A strict-correlation bound on the ground state of two electrons hopping on 10 sites of a triangular lattice

A finite lattice model has two spin-polarized electrons, at most one per site. Along two unit vectors at 60°, the sites are A (1,0), B (2,0), C (3,0), D (0,1), E (1,1), F (2,1), G (3,1), H (0,2), J (1,2), K (2,2):

   A B C
  D E F G
   H J K

The Coulomb pair energy 60/r is rounded to w = 60, 35, 30, 23, 20 at squared distances r² = 1, 3, 4, 7, 9. A trap 12r² around E gives the rounded site energies v = A 12, B 12, C 36, D 12, E 0, F 12, G 48, H 12, J 12, K 36. With n_i counting the particles on site i, the Hamiltonian is Ĥ = T + Σ v_i n_i + W, where W is the total repulsion and T hops with amplitude −t = −15 along the bonds AB, AD, AE, BC, BE, BF, CF, CG, DE, DH, EF, EH, EJ, FG, FJ, FK, GK, HJ, JK. E₀ is its lowest eigenvalue.

Bounds are rounded outwards (lower ones down, upper ones up). Gaps come from the printed numbers.

The pair energies are
   B  C  D  E  F  G  H  J  K
A 60 30 60 60 35 23 35 30 23
B    60 35 60 60 35 30 35 30
C       23 35 60 60 23 30 35
D          60 30 20 60 35 23
E             60 30 60 60 35
F                60 35 60 60
G                   23 35 60
H                      60 30
J                         60

Upper bounds. Without hopping, a best configuration (list of occupied sites) is AJ, with repulsion 30 and site energy 24, so E₀ ≤ 54. A trial vector from diagonalizing 45 states gives E₀ ≤ −25.84, with ⟨n⟩ = A 0.19, B 0.12, C 0.13, D 0.35, E 0.27, F 0.39, G 0.12, H 0.19, J 0.12, K 0.13 (rounding makes them total 2.01). Gaps are relative to the 79.84 that hopping gains.

Lower bounds. For any potential u, Ĥ = (T + Σ (v_i + u_i) n_i) + (W − Σ u_i n_i). The first part describes free fermions, and is at least the sum of its lowest filled levels, which are rounded down here. The second is classical, and is at least its minimum over the 45 configurations.
1. Take u = 0. The filled levels sum to −50.25 − 14.45 = −64.70. The classical minimum is 20, at DG. So E₀ ≥ −44.70 (gap 24%).
2. Take u = −v, which leaves bare hopping. The filled levels sum to −61.75 − 34.55 = −96.30. The classical minimum is 30 + 24 = 54, at AJ (tied with BH and DF). So E₀ ≥ −42.30 (gap 21%).
3. Take the mean field of the trial occupations, Σ_{j≠i} w_ij ⟨n_j⟩, rounded and shifted: u = (11, 22, 7, 0, 27, 10, 4, 11, 22, 7). The filled levels sum to −33.98 − 6.70 = −40.68. The classical minimum is 35 − 44 = −9, at BJ. So E₀ ≥ −49.68 (gap 30%).
4. Maximize over u, which is Kohn–Sham theory with the strictly correlated functional, and round: u = (11, 12, 5, 6, 23, 17, 0, 11, 12, 5). The filled levels sum to −35.46 − 4.56 = −40.02. The classical minimum is 35 − 28 = 7, at AF (tied with 9 others). So E₀ ≥ −33.02 (gap 9.0%).

Before u is rounded, mixtures of the free ground states and of the classical minima share one density, A 0.18, B 0.14, C 0.12, D 0.36, E 0.29, F 0.36, G 0.11, H 0.18, J 0.14, K 0.12 (uncertified). The determinant of the filled levels is itself a trial state, with energy at most −24.7. The gap of 7.18 has two sources: the trial vector lies 0.94 above step 4's sum of levels and 6.24 above its classical minimum. Eight of the vector's likeliest configurations are
configuration | repulsion W | Σu | W − Σu above its minimum | probability
DF | 30 | 23 | 0 | 0.136
EF | 60 | 40 | 13 | 0.087
AF | 35 | 28 | 0 | 0.074
FH | 35 | 28 | 0 | 0.074
BD | 35 | 18 | 10 | 0.041
DJ | 35 | 18 | 10 | 0.041
CE | 35 | 28 | 0 | 0.039
EK | 35 | 28 | 0 | 0.039

Changing the hopping, with u optimized anew and each gap relative to that hopping's gain:
t | E₀ ≥, with u = 0 | E₀ ≥, best u | E₀ ≤ | gap
1 | 29.9 | 50.14 | 52.59 | 174%
3 | 23.2 | 39.84 | 44.78 | 54%
10 | −14.6 | −1.96 | 5.07 | 14%
15 | −44.7 | −33.02 | −25.84 | 9.0%
30 | −138.6 | −127.81 | −120.71 | 4.1%
100 | −586.0 | −576.03 | −568.83 | 1.2%